Order of two Bloch levels at M in a hexagonal lattice with plane group p31m

A particle in the infinite continuum has H = −∇² + V, with

V = −0.1 C₁ + 0.05 C₂ + 0.1 C₃
C₁ = cos x + cos y + cos(x − y)
C₂ = cos(2x − y) + cos(x − 2y) + cos(x + y)
C₃ = sin(2x − y) − sin(x − 2y) − sin(x + y)

The coordinates are the phases bᵢ·r of the cell's reciprocal basis, so ∇² = ∂x² + ∂x∂y + ∂y², with energies in units of ħ²b₁²/2m. Reciprocal vectors G = (h, j) have integer entries, and |G|² = h² + hj + j².

At Bloch vector k = (1/2, 0), sector A is even under (x, y) → (−x, −x + y). Sector B is odd under (−x, −x + y). Bound their lowest levels, E_A and E_B, and Δ = E_B − E_A.

Bounds are rounded outwards (lower ones down, upper ones up). Percentages and bounds on Δ come from the printed numbers.

Term by term V ≥ −(0.1×3 + 0.05×3 + 0.1×3) = −0.75, and subdividing the cell proves V ≥ v = −0.362.

Sector A has symmetrized waves of kinetic energy 0.25, 0.75, 0.75, …, of which 14 are needed.

function | kinetic energy t | mean square
f₁ = cos(x/2) | 0.25 | 1/2
f₂ = cos(x/2 − y) | 0.75 | 1/2
f₃ = sin(x/2 − y) | 0.75 | 1/2
f₄ = cos(3x/2 − y) + cos(x/2 + y) | 1.75 | 1
f₅ = sin(3x/2 − y) − sin(x/2 + y) | 1.75 | 1
f₆ = cos(3x/2) | 2.25 | 1/2
f₇ = cos(3x/2 − 2y) + cos(x/2 − 2y) | 3.25 | 1
f₈ = sin(3x/2 − 2y) + sin(x/2 − 2y) | 3.25 | 1
f₉ = cos(5x/2 − y) + cos(3x/2 + y) | 4.75 | 1
f₁₀ = sin(5x/2 − y) − sin(3x/2 + y) | 4.75 | 1
f₁₁ = cos(5x/2 − 2y) + cos(x/2 + 2y) | 5.25 | 1
f₁₂ = sin(5x/2 − 2y) − sin(x/2 + 2y) | 5.25 | 1
f₁₃ = cos(3x/2 − 3y) | 6.75 | 1/2
f₁₄ = sin(3x/2 − 3y) | 6.75 | 1/2

C₁f₁ = (1/2) f₁ + f₂ + (1/2) f₄ + (1/2) f₆
C₂f₁ = (1/2) f₄ + (1/2) f₇ + (1/2) f₉
C₃f₁ = (1/2) f₅ − (1/2) f₈ + (1/2) f₁₀
Vf₁ = −0.05 f₁ − 0.1 f₂ − 0.025 f₄ + 0.05 f₅ − 0.05 f₆ + 0.025 f₇ − 0.05 f₈ + 0.025 f₉ + 0.05 f₁₀
C₁f₂ = f₁ + (1/2) f₄ + (1/2) f₇
C₂f₂ = (1/2) f₂ + f₆ + (1/2) f₁₁ + (1/2) f₁₃
C₃f₂ = −(1/2) f₃ + (1/2) f₁₂ − (1/2) f₁₄
Vf₂ = −0.1 f₁ + 0.025 f₂ − 0.05 f₃ − 0.05 f₄ + 0.05 f₆ − 0.05 f₇ + 0.025 f₁₁ + 0.05 f₁₂ + 0.025 f₁₃ − 0.05 f₁₄

So f₁ has energy θ = 0.25 − 0.05 = 0.2, and squared couplings (after normalization) w₂ = 0.1² = 0.01, w₄ = 0.025²×2 = 0.00125, w₅ = 0.05²×2 = 0.005, w₆ = 0.05² = 0.0025, w₇ = 0.025²×2 = 0.00125, w₈ = 0.05²×2 = 0.005, w₉ = 0.025²×2 = 0.00125 and w₁₀ = 0.05²×2 = 0.005. Orthogonal to f₁ and f₂, H ≥ t + v ≥ 0.75 − 0.362 = 0.388. So E = 0.1725 is a lower bound if the Schur complement of H − E on f₁ and f₂ is nonnegative. Each other function lowers that by at most the product of its couplings over t + v − E, which leaves 1/2 × [[a, b], [b, c]], with
a = 0.0275 − 0.00625/1.2155 − 0.0025/1.7155 − 0.00625/2.7155 − 0.00625/4.2155 ≥ 0.01711
c = 0.6025 − 0.0025/0.2155 − 0.005/1.2155 − 0.0025/1.7155 − 0.005/2.7155 − 0.00625/4.7155 − 0.003125/6.2155 ≥ 0.58165
|b| = |−0.1 − 0.0025/1.2155 + 0.0025/1.7155 + 0.0025/2.7155| ≤ 0.09968
As a > 0 and ac ≥ b², E_A ≥ 0.1725. From above, f₁ + u f₂ has energy (0.2 − 0.2 u + 0.775 u²)/(1 + u²), and u = 0.17 gives E_A ≤ 0.1832.

Sector B starts at t = 0.25, 1.75, 1.75, …, of which 14 are needed.

function | t | mean square
g₁ = sin(x/2) | 0.25 | 1/2
g₂ = cos(3x/2 − y) − cos(x/2 + y) | 1.75 | 1
g₃ = sin(3x/2 − y) + sin(x/2 + y) | 1.75 | 1
g₄ = sin(3x/2) | 2.25 | 1/2
g₅ = cos(3x/2 − 2y) − cos(x/2 − 2y) | 3.25 | 1
g₆ = sin(3x/2 − 2y) − sin(x/2 − 2y) | 3.25 | 1
g₇ = cos(5x/2 − y) − cos(3x/2 + y) | 4.75 | 1
g₈ = sin(5x/2 − y) + sin(3x/2 + y) | 4.75 | 1
g₉ = sin(5x/2 − 2y) + sin(x/2 + 2y) | 5.25 | 1
g₁₀ = sin(5x/2) | 6.25 | 1/2
g₁₁ = cos(5x/2 − 3y) − cos(x/2 − 3y) | 7.75 | 1
g₁₂ = sin(5x/2 − 3y) − sin(x/2 − 3y) | 7.75 | 1
g₁₃ = cos(7x/2 − 2y) − cos(3x/2 + 2y) | 9.25 | 1
g₁₄ = sin(7x/2 − 2y) + sin(3x/2 + 2y) | 9.25 | 1

C₁g₁ = −(1/2) g₁ + (1/2) g₃ + (1/2) g₄
C₂g₁ = −(1/2) g₃ + (1/2) g₆ + (1/2) g₈
C₃g₁ = (1/2) g₂ + (1/2) g₅ − (1/2) g₇
Vg₁ = 0.05 g₁ + 0.05 g₂ − 0.075 g₃ − 0.05 g₄ + 0.05 g₅ + 0.025 g₆ − 0.05 g₇ + 0.025 g₈
C₁g₃ = g₁ + g₄ + (1/2) g₆ + (1/2) g₈ + (1/2) g₉
C₂g₃ = −g₁ + (1/2) g₃ − (1/2) g₆ + g₁₀ + (1/2) g₁₂ + (1/2) g₁₄
C₃g₃ = (1/2) g₂ + (1/2) g₅ + (1/2) g₁₁ − (1/2) g₁₃
Vg₃ = −0.15 g₁ + 0.05 g₂ + 0.025 g₃ − 0.1 g₄ + 0.05 g₅ − 0.075 g₆ − 0.05 g₈ − 0.05 g₉ + 0.05 g₁₀ + 0.05 g₁₁ + 0.025 g₁₂ − 0.05 g₁₃ + 0.025 g₁₄

Here θ = 0.25 + 0.05 = 0.3, and w₂ = 0.05²×2 = 0.005, w₃ = 0.075²×2 = 0.01125, w₄ = 0.05² = 0.0025, w₅ = 0.05²×2 = 0.005, w₆ = 0.025²×2 = 0.00125, w₇ = 0.05²×2 = 0.005 and w₈ = 0.025²×2 = 0.00125. Keeping g₁ and g₃, with E = 0.2816 below 1.75 − 0.362:
a = 0.0184 − 0.005/1.1064 − 0.0025/1.6064 − 0.00625/2.6064 − 0.00625/4.1064 ≥ 0.0084
c = 2.9868 − 0.005/1.1064 − 0.01/1.6064 − 0.01625/2.6064 − 0.005/4.1064 − 0.005/4.6064 − 0.0025/5.6064 − 0.00625/7.1064 − 0.00625/8.6064 ≥ 2.96546
|b| = |−0.15 − 0.005/1.1064 − 0.005/1.6064 − 0.00125/2.6064 + 0.0025/4.1064| ≤ 0.15751
As a > 0 and ac ≥ b², E_B ≥ 0.2816. From above, g₁ + u g₃ has energy (0.3 − 0.3 u + 3.55 u²)/(1 + 2 u²), and u = 0.051 gives E_B ≤ 0.2925.

So far 0.0984 ≤ Δ ≤ 0.12, which already puts A lower. Now let P project on a sector's n functions of least kinetic energy, listed above or not. Ritz's upper bound ignores the rest. Schur's lower bound keeps the couplings to them, but lowers V to −0.362 among them. Aronszajn's lowers W = V + 0.362 ≥ 0 to WP(PWP)⁻¹PW, and also bounds the second level, which Temple's inequality needs.

sector | n | Ritz (upper) | Schur | Aronszajn | Temple | (upper − best lower)/splitting | time
A | 1 | 0.200 | 0.148 | 0.154 | 0.033 | 42% | 3 ms
A | 3 | 0.1830 | 0.1728 | 0.1732 | 0.1419 | 9.0% | 3 ms
A | 8 | 0.1762 | 0.1745 | 0.1745 | 0.1628 | 1.6% | 4 ms
A | 19 | 0.1746370 | 0.1746353 | 0.1746353 | 0.1746058 | 0.0016% | 4 ms
B | 1 | 0.300 | 0.279 | 0.280 | 0.271 | 18% | 4 ms
B | 3 | 0.2886 | 0.2825 | 0.2827 | 0.2772 | 5.4% | 3 ms
B | 8 | 0.283395 | 0.283368 | 0.283368 | 0.283272 | 0.025% | 3 ms
B | 19 | 0.28336987 | 0.28336942 | 0.28336942 | 0.28336607 | 0.00041% | 5 ms

Hence 0.10873242 ≤ Δ ≤ 0.10873457, and A is lower. Among all the levels at this k (uncertified), E_A is band 1 and E_B is band 2.

First-order perturbation theory gives Δ = 0.1. Second order gives 0.2 − 0.01/0.5 − 0.00625/1.5 − 0.0025/2 − 0.00625/3 − 0.00625/4.5 ≈ 0.171111 for A, which is provably too low, by about 3.2% of |Δ|. For B it gives 0.3 − 0.01625/1.5 − 0.0025/2 − 0.00625/3 − 0.00625/4.5 ≈ 0.284444, which is provably too high, by about 0.99% of |Δ|.

Against E_A ≈ 0.174635 (from a more precise calculation), at n = 8 the Ritz value, 0.176108, is 0.001473 too high and the Schur bound, 0.174534, is 0.000101 too low. The omitted part of the state has mean kinetic energy 4.8 and mean potential −0.07 (uncertified), where the bound assumes −0.362. Giving every omitted function the least of their kinetic energies, 4.75, makes the Schur bound 0.174517, which multiplies its error by 1.2. Using the floor −0.75 instead makes the Schur bound 0.174376, which multiplies its error by 2.6.